Free energy of the Ising antiferromagnet in a field on the stacked dice lattice

The infinite stacked dice lattice has sites A, B and C in each cell (x,y,z). The bonds are A–A(0,0,1), A–B, A–B(−1,0,0), A–B(0,−1,0), B–B(0,0,1), B–C, B–C(−1,0,0), B–C(0,−1,0), C–C(0,0,1) and their translates, where a bare letter means cell 0. Each site has a spin + or −, and δᵢⱼ is 1 for equal spins and 0 otherwise, while uᵢ is 1 for + and 0 for −. The Boltzmann weight has a factor (2/3)^δᵢⱼ for each bond and 2^uᵢ for each site. Up to a shift of the energy's zero, that is H = −ΣJσᵢσⱼ − hΣσᵢ with βJ = −0.203 and βh = 0.347. Z sums these weights on a box of N sites with free boundaries. Bound p = lim (ln Z)/N, which is −βf per site.

Bounds are rounded outwards (lower ones down, upper ones up), and the gaps between them come from the printed numbers.

Label sublattices by z mod 2, and give the states +, − independent probabilities (7/8, 1/8) on A₀ and C₀; (2/7, 5/7) on A₁ and C₁; (1/7, 6/7) on B₀; (10/11, 1/11) on B₁. By Gibbs–Bogoliubov, p is at least any state's entropy plus its mean log weight, here 0.4441 + (75/88) ln(2/3) + 0.5622 ln 2, so p ≥ 0.4882.

Order the sites by z, then y, then x, then letter, and write the weight as a product of one factor W per site, which depends on that site and on a few earlier ones, its shield. Summing over the last site turns its W into a number R(shield), and so on backwards, so each site multiplies Z by between min R and max R. Moving a positive factor from some sites in one W to their translates in another leaves p unchanged, and can make R more even. Each site is numbered 0, and its shield 1, 2, … is the first k of its list, but always includes those before the semicolon, with which it interacts.
A: B(−1,0,0), B(0,−1,0), A(0,0,−1); C(−1,0,0), C(0,−1,0), B(0,0,−1), B(1,−1,0), C(0,0,−1), A(0,1,−1), A(1,0,−1), C(1,−1,0), B(0,1,−1)
B: A, C(−1,0,0), C(0,−1,0), B(0,0,−1); B(1,−1,0), C(0,0,−1), A(0,1,−1), A(1,0,−1), C(1,−1,0), B(0,1,−1), B(1,0,−1), B(−1,1,−1)
C: B, C(0,0,−1); C(1,−1,0), B(0,1,−1), B(1,0,−1), A(1,1,−1), B(1,−1,0), B(2,−1,0), C(0,1,−1), C(1,0,−1), A(0,2,−1), C(−1,1,−1)

With nothing moved, only the sites that interact with site 0 matter.
A: W = (2/3)^(δ₀₁ + δ₀₂ + δ₀₃) · 2^u₀, so R(+++) = 16/27 + 1 = 43/27, R(++−) = R(+−+) = R(−++) = 8/9 + 2/3 = 14/9, R(+−−) = R(−+−) = R(−−+) = 4/3 + 4/9 = 16/9, R(−−−) = 2 + 8/27 = 62/27.
B: W = (2/3)^(δ₀₁ + δ₀₂ + δ₀₃ + δ₀₄) · 2^u₀, so R(++++) = 32/81 + 1 = 113/81, R(+++−) = R(++−+) = R(+−++) = R(−+++) = 16/27 + 2/3 = 34/27, R(+−−−) = R(−+−−) = R(−−+−) = R(−−−+) = 4/3 + 8/27 = 44/27, R(−−−−) = 2 + 16/81 = 178/81, and otherwise R = 4/3.
C: W = (2/3)^(δ₀₁ + δ₀₂) · 2^u₀, so R(++) = 8/9 + 1 = 17/9, R(+−) = R(−+) = 4/3 + 2/3 = 2, R(−−) = 2 + 4/9 = 22/9.
Hence 14/9 × 34/27 × 17/9 ≤ e^(3p) ≤ 62/27 × 178/81 × 22/9, and 0.436 ≤ p ≤ 0.838.

At k = 2, move factors from 3 of A to 0 of A; 1 of A to 0 of B; 2 of A to 0 of B; 1 of C to 0 of B and 2 of C to 0 of C.
A: W = (2/3)^(δ₀₁ + δ₀₂ + δ₀₃) · 2^u₀ · (8/9)^(u₀ − u₁ − u₂ − u₃), so R(+++) = 3/4 + 729/512 = 1113/512, R(++−) = R(+−+) = R(−++) = 1 + 27/32 = 59/32, R(+−−) = R(−+−) = R(−−+) = 4/3 + 1/2 = 11/6, R(−−−) = 16/9 + 8/27 = 56/27.
B: W = (2/3)^(δ₀₁ + δ₀₂ + δ₀₃ + δ₀₄) · 2^u₀ · (8/9)^(3u₀), so R(++++) = 0.277 + 1 = 1.277, R(+++−) = R(++−+) = R(+−++) = R(−+++) = 0.416 + 0.667 = 1.083, R(+−−−) = R(−+−−) = R(−−+−) = R(−−−+) = 0.9364 + 0.2963 ≈ 1.233, R(−−−−) = 1.4047 + 0.1975 ≈ 1.602, and otherwise R = 1.069.
C: W = (2/3)^(δ₀₁ + δ₀₂) · 2^u₀ · (9/8)^(−u₀ + u₁ + u₂), so R(++) = 1 + 81/64 = 145/64, R(+−) = R(−+) = 4/3 + 3/4 = 25/12, R(−−) = 16/9 + 4/9 = 20/9.
Hence, rounding outwards, 11/6 × 1.068 × 25/12 ≤ e^(3p) ≤ 1113/512 × 1.603 × 145/64, and 0.468 ≤ p ≤ 0.689.

Next, arbitrary moved factors are optimized for each side separately, the lower one by a local search. The upper bound is then the Markov entropy decomposition, which replaces the entropy per site by that of a site given its shield. Gaps are relative to Δ = p − 0.4315, the gain over uniformly random states, which is 0.0960 at the midpoint of the best bounds.
k | shield states | p ≥ | p ≤ | gap/Δ | time
2 | 28 | 0.475 | 0.633 | 165% | 0.1 s
3 | 32 | 0.475 | 0.611 | 142% | 0.1 s
4 | 48 | 0.475 | 0.597 | 127% | 0.1 s
5 | 96 | 0.481 | 0.577 | 100% | 0.2 s
6 | 192 | 0.496 | 0.564 | 71% | 0.2 s
8 | 768 | 0.503 | 0.553 | 52% | 0.7 s
10 | 3,072 | 0.506 | 0.547 | 43% | 3 s
12 | 12,288 | 0.512 | 0.543 | 32% | 19 s

The table's lower bounds first beat the product state's at k = 6. The Bethe approximation, 0.5183, is not excluded by the bounds. At k = 6, the upper bound is 0.838 with nothing moved, 0.633 with one-site factors, 0.566 with pairs and 0.564 with triples, as with all factors.

The local distribution that attains the k = 12 upper bound has, uncertified, ⟨δᵢⱼ⟩ = 0.330 and ⟨uᵢ⟩ = 0.564, against 0.284 and 0.562 in the product state. With the weight 2^(uᵢ) changed to w^(uᵢ), w = 4/3 gives p ≤ 0.322 and w = 3 gives p ≤ 0.779. As p is convex in ln w, with slope ⟨uᵢ⟩, chords to p ≥ 0.512 prove 0.46 ≤ ⟨uᵢ⟩ ≤ 0.66, averaged over sites.